Casimir bounds for a Heisenberg magnet on a tree of eleven sites

Site i has spin sᵢ and spin vector Sᵢ (ħ = 1). Enclose the lowest eigenvalue E₀ of
  (a) H = S₁·S₂ + S₂·S₃ + S₃·S₄ + S₃·S₅ + S₃·S₆ + S₆·S₇ + S₇·S₈ + S₇·S₉ + S₇·S₁₀ + S₁₀·S₁₁, with all spins 1/2
  (b) H = S₁·S₂ + S₂·S₃ + S₃·S₄ + S₃·S₅ + S₃·S₆ + S₆·S₇ + S₇·S₈ + S₇·S₉ + S₇·S₁₀ + S₁₀·S₁₁, with spin 1/2 on sites 1 and 11; 1 on sites 2, 3, 4, 5, 6, 7, 8, 9 and 10
  (c) H = S₁·S₂ + S₂·S₃ + S₃·S₄ + S₃·S₅ + 3S₃·S₆ + 3S₆·S₇ + S₇·S₈ + S₇·S₉ + S₇·S₁₀ + S₁₀·S₁₁, with spin 3/2 on sites 1, 2, 3, 7, 10 and 11; 1/2 on sites 4, 5, 6, 8 and 9
  (d) H = 2S₁·S₂ + 3S₂·S₃ + 2S₃·S₄ + 2S₃·S₅ + S₃·S₆ + S₆·S₇ + 2S₇·S₈ + 2S₇·S₉ + 3S₇·S₁₀ + 2S₁₀·S₁₁, with all spins 3/2

Bounds are rounded outwards (lower ones down, upper ones up). Percentages come from the rounded numbers as printed.

(a) Giving each term its own lowest eigenvalue, E₀ ≥ −15/2. Larger blocks can do better, and the addition of angular momenta solves some of them.

If the spins of two groups of sites add up to p ≥ q, the scalar product of their spin vectors is at least −q(p + 1). Allowing stars (a site with some of its neighbours), write H as the sum of the left sides in
  S₁·S₂ ≥ −(1/2)·(3/2) = −3/4
  S₁₀·S₁₁ ≥ −3/4
  S₃·(S₂ + S₄ + S₅ + S₆) ≥ −(1/2)·3 = −3/2
  S₇·(S₆ + S₈ + S₉ + S₁₀) ≥ −3/2
So E₀ ≥ −9/2 = −4.5.

For an upper bound, take the state with
  S₄ + S₅ + S₆ (spin 3/2) and S₃ coupled to spin 1 up, with scalar product −5/4 and ⟨S₃ᶻ⟩ = −1/4, ⟨S₄ᶻ⟩ = ⟨S₅ᶻ⟩ = ⟨S₆ᶻ⟩ = 5/12
  S₈ + S₉ (spin 1) and S₇ coupled to spin 1/2 up, with scalar product −1 and ⟨S₇ᶻ⟩ = −1/6, ⟨S₈ᶻ⟩ = ⟨S₉ᶻ⟩ = 1/3
  the singlets S₁·S₂ = S₁₀·S₁₁ = −3/4
In a group of sites at its largest spin p, Sᵢ acts as sᵢ/p times the group's spin, and an inner bond gives sᵢsⱼ. The moments follow from a rule: if spins p and q are coupled to total spin S with Sᶻ = S, the first has the mean z component [S(S+1) + p(p+1) − q(q+1)]/(2S + 2). A bond between separate factors of the state gives ⟨Sᵢᶻ⟩⟨Sⱼᶻ⟩. This gives ⟨H⟩ = −3/4 − 5/12 − 5/12 − 5/12 + (5/12)·(−1/6) − 1/2 − 1/2 − 3/4 = −275/72 ≤ −3.8194.

Hence −4.5 ≤ E₀ ≤ −3.8194, a gap of 18% of the trial energy's depth below the spectrum's mean (at 0). Numerically (uncertified) E₀ ≈ −4.1500, so the lower bound has 51% of the slack.

(b) Term by term, E₀ ≥ −18.

Allowing stars, write H as the sum of the left sides in
  S₁·S₂ ≥ −(1/2)·2 = −1
  S₁₀·S₁₁ ≥ −1
  S₃·(S₂ + S₄ + S₅ + S₆) ≥ −1·5 = −5
  S₇·(S₆ + S₈ + S₉ + S₁₀) ≥ −5
So E₀ ≥ −12.

For an upper bound, take the state with
  S₁₁ and S₁₀ coupled to spin 1/2 up, with scalar product −1 and ⟨S₁₀ᶻ⟩ = 2/3, ⟨S₁₁ᶻ⟩ = −1/6
  S₂ + S₄ + S₅ (spin 3) and S₁ + S₃ (spin 3/2) coupled to spin 3/2 up, with scalar product −6 and ⟨S₁ᶻ⟩ = −3/10, ⟨S₂ᶻ⟩ = ⟨S₄ᶻ⟩ = ⟨S₅ᶻ⟩ = 4/5, ⟨S₃ᶻ⟩ = −3/5
  S₆ + S₈ + S₉ (spin 3) and S₇ coupled to spin 2 up, with scalar product −4 and ⟨S₆ᶻ⟩ = ⟨S₈ᶻ⟩ = ⟨S₉ᶻ⟩ = 8/9, ⟨S₇ᶻ⟩ = −2/3
This gives ⟨H⟩ = −2/3 − 4/3 − 4/3 − 4/3 + (−3/5)·(8/9) − 4/3 − 4/3 − 4/3 + (−2/3)·(2/3) − 1 = −479/45 ≤ −10.6444.

Hence −12 ≤ E₀ ≤ −10.6444, a gap of 13% of the trial energy's depth below the spectrum's mean (at 0).

(c) Term by term, E₀ ≥ −55/2.

Allowing stars, write H as the sum of the left sides in
  S₂·(S₁ + S₃) ≥ −(3/2)·4 = −6
  S₃·(S₄ + S₅) ≥ −1·(5/2) = −5/2
  3S₆·(S₃ + S₇) ≥ −3·(1/2)·4 = −6
  S₇·(S₈ + S₉) ≥ −5/2
  S₁₀·(S₇ + S₁₁) ≥ −6
So E₀ ≥ −23.

For an upper bound, take the state with
  S₂ + S₄ + S₅ (spin 5/2) and S₁ + S₃ (spin 3) coupled to spin 1/2 up, with scalar product −10 and ⟨S₁ᶻ⟩ = ⟨S₃ᶻ⟩ = 2/3, ⟨S₂ᶻ⟩ = −1/2, ⟨S₄ᶻ⟩ = ⟨S₅ᶻ⟩ = −1/6
  S₇ + S₁₁ (spin 3) and S₆ + S₈ + S₉ + S₁₀ (spin 3) coupled to spin 0, with scalar product −12
This gives ⟨H⟩ = −3 − 3 − 1 − 1 + 3·(−1) − 1 − 1 − 3 − 3 = −19.

Hence −23 ≤ E₀ ≤ −19, a gap of 21% of the trial energy's depth below the spectrum's mean (at 0).

(d) Term by term, E₀ ≥ −75.

Allowing stars, write H as the sum of the left sides in
  S₁·S₂ ≥ −(3/2)·(5/2) = −15/4
  S₁₀·S₁₁ ≥ −15/4
  S₂·(S₁ + S₃) ≥ −6
  S₃·(S₂ + S₄ + S₅) ≥ −(3/2)·(11/2) = −33/4
  S₃·(S₂ + S₄ + S₅ + S₆) ≥ −(3/2)·7 = −21/2
  S₇·(S₈ + S₉ + S₁₀) ≥ −33/4
  S₇·(S₆ + S₈ + S₉ + S₁₀) ≥ −21/2
  S₁₀·(S₇ + S₁₁) ≥ −6
The shared terms add up: 1 + 1 = 2 for S₁·S₂, S₁₀·S₁₁, S₃·S₄, S₃·S₅, S₇·S₈, S₇·S₉; 1 + 1 + 1 = 3 for S₂·S₃, S₇·S₁₀. So E₀ ≥ −57.

For an upper bound, take the state with
  S₂ + S₄ + S₅ (spin 9/2) and S₁ + S₃ (spin 3) coupled to spin 3/2 up, with scalar product −33/2 and ⟨S₁ᶻ⟩ = ⟨S₃ᶻ⟩ = −9/10, ⟨S₂ᶻ⟩ = ⟨S₄ᶻ⟩ = ⟨S₅ᶻ⟩ = 11/10
  S₈ + S₉ + S₁₀ (spin 9/2) and S₇ + S₁₁ (spin 3) coupled to spin 3/2 up, with scalar product −33/2 and ⟨S₇ᶻ⟩ = ⟨S₁₁ᶻ⟩ = −9/10, ⟨S₈ᶻ⟩ = ⟨S₉ᶻ⟩ = ⟨S₁₀ᶻ⟩ = 11/10
  S₆ᶻ = 3/2
This gives ⟨H⟩ = 2·(−11/4) + 3·(−11/4) + 2·(−11/4) + 2·(−11/4) + (−9/10)·(3/2) + (3/2)·(−9/10) + 2·(−11/4) + 2·(−11/4) + 3·(−11/4) + 2·(−11/4) = −261/5 = −52.2.

Hence −57 ≤ E₀ ≤ −52.2, a gap of 9.2% of the trial energy's depth below the spectrum's mean (at 0).